How much charge puts SiF²²⁺'s 1sσ level at −200?

An electron in ℝ³ has H = −½Δ − λ(14/r_A + 9/r_B) in atomic units, with A and B fixed 0.15 apart. 1sσ is the lowest level with axial angular momentum 0. We enclose the coupling λ at which its energy is −200.

Bounds are rounded outwards (lower ones down, upper ones up), and the denominator ⟨P·WP⟩ is rounded down. Gaps come from the printed bounds.

Put ξ = (r_A+r_B)/0.15, η = (r_B−r_A)/0.15 and ψ = e^(−1.5ξ)P(ξ,η). Times 2r_Ar_B, the equation becomes LP = λWP, with W = 3.45ξ + 0.75η ≥ 2.7 and
LP = −(ξ²−1)(P_ξξ − 3P_ξ) − 2ξ(P_ξ − 1.5P) − (1−η²)(P_ηη − 2.25P) + 2ηP_η.
L is symmetric for the weight e^(−3ξ), under which ξ and η are independent, with ⟨ξ⟩ = 4/3, ⟨ξ²⟩ = 17/9, ⟨ξ³⟩ = 26/9, ⟨ξ⁴⟩ = 131/27, ⟨η²⟩ = 1/3, ⟨η⁴⟩ = 1/5, ⟨η⁶⟩ = 1/7, ⟨η⁸⟩ = 1/9 and ⟨η¹⁰⟩ = 1/11.

λ is the lowest eigenvalue of this problem, and Temple's bound needs a floor ρ under the second. The values of 1/λ are the eigenvalues of the attraction relative to −½Δ + 200. For one charge Z they are (1/20)Z times 1 (once), 1/2, 1/3, …, from hydrogen's levels at m = 0. By Weyl's inequality, the sum's second is at most A's second plus B's first. So 1/λ₂ ≤ (7/10)(1/2) + (9/20)(1), and ρ = 5/4 will do. Adding the two top ones already gives λ ≥ 20/23.

L acts as
L(1) = 2.25 + 3ξ − 2.25η²,
L(η²) = −2 + 8.25η² + 3ξη² − 2.25η⁴,
L(η) = 4.25η + 3ξη − 2.25η³,
L(ξ) = −3 + 0.25ξ + 6ξ² − 2.25ξη²,
L(ξη³) = −6ξη − 3η³ + 12.25ξη³ + 6ξ²η³ − 2.25ξη⁵,
so P = 6 + ξ + 4η + 4η² + ξη³ has LP = 2.5 + 18.25ξ + 17η + 6ξ² + 6ξη + 19.5η² + 9.75ξη² − 12η³ + 12.25ξη³ − 9η⁴ + 6ξ²η³ − 2.25ξη⁵ and WP = 20.7ξ + 4.5η + 3.45ξ² + 14.55ξη + 3η² + 13.8ξη² + 3η³ + 3.45ξ²η³ + 0.75ξη⁴.
Then ⟨P·LP⟩/⟨P·WP⟩ ≈ 476.467/419.424, the mean, is between 1.136 and 1.1361, so λ ≤ 1.1361. The residual f = LP − 1.14WP is
2.5 − 5.348ξ + 11.87η + 2.067ξ² − 10.587ξη + 16.08η² − 5.982ξη² − 15.42η³ + 12.25ξη³ − 9η⁴ + 2.067ξ²η³ − 0.855ξη⁴ − 2.25ξη⁵.
Averaged over η, f² is about 51.134 − 115.16ξ + 94.281ξ² − 33.611ξ³ + 4.8828ξ⁴, and its exact coefficients give ⟨f²⟩ ≤ 2.27. The variance is at most ⟨f²/W⟩/⟨P·WP⟩, and W ≥ 2.7 puts that under 2.27/(2.7×419.424) ≤ 0.00201. Temple's bound, mean − variance/(ρ − mean), is λ ≥ 1.136 − 0.00201/(5/4 − 1.1361) ≥ 1.118.

Goerisch's device recovers what W ≥ 2.7 wastes: for any polynomial w, ⟨f²/W⟩ ≤ 2⟨fw⟩ − ⟨Ww²⟩ + ⟨(f−Ww)²⟩/2.7. From 0.841 at w = 0, the best w of degrees (0,1) in ξ and η gives 0.813 (λ ≥ 1.1189), (1,2) gives 0.733 (λ ≥ 1.1206), (1,4) gives 0.469 (λ ≥ 1.1261), (2,6) gives 0.418 (λ ≥ 1.1272) and (4,8) gives 0.409 (λ ≥ 1.1274).

At w = 0, dropping any term but the 6 from 6 + ξ + 4η + 4η² + ξη³ leaves [0.62, 1.16] without 4η², [0.87, 1.17] without 4η, [1.055, 1.139] without ξ and [1.086, 1.139] without ξη³.

Lehmann's method maximizes Temple's bound over all P of given degrees in ξ and η, still with ρ = 5/4. The small w has the same degrees as P, and the large w, which the gap refers to, one more in ξ and two more in η. Each row raises whichever degree turns out to help more.
degrees | λ ≥ (small w) | λ ≥ (large w) | λ ≤ | gap/λ | time
(0,0) | none | 0.468 | 1.196 | 64% | 1 ms
(0,1) | 0.560 | 0.793 | 1.161 | 32% | 2 ms
(0,2) | 1.043 | 1.083 | 1.140 | 5.0% | 3 ms
(1,2) | 1.101 | 1.114 | 1.137 | 2.0% | 7 ms
(1,3) | 1.1295 | 1.1319 | 1.1357 | 0.33% | 10 ms
(1,4) | 1.13383 | 1.13463 | 1.13561 | 0.086% | 20 ms
(2,4) | 1.13532 | 1.13542 | 1.13557 | 0.013% | 40 ms
(2,5) | 1.135443 | 1.135499 | 1.135565 | 0.0058% | 50 ms
(3,5) | 1.1355471 | 1.1355542 | 1.1355635 | 0.00082% | 0.1 s

By scaling, charges 14 and 9 at the distance 0.15λ have the energy (−200)/λ². By the virial theorem, distance times energy falls as they part, so SiF²²⁺ at 0.15 has 1sσ above (−200)/1.135554 ≥ −176.2.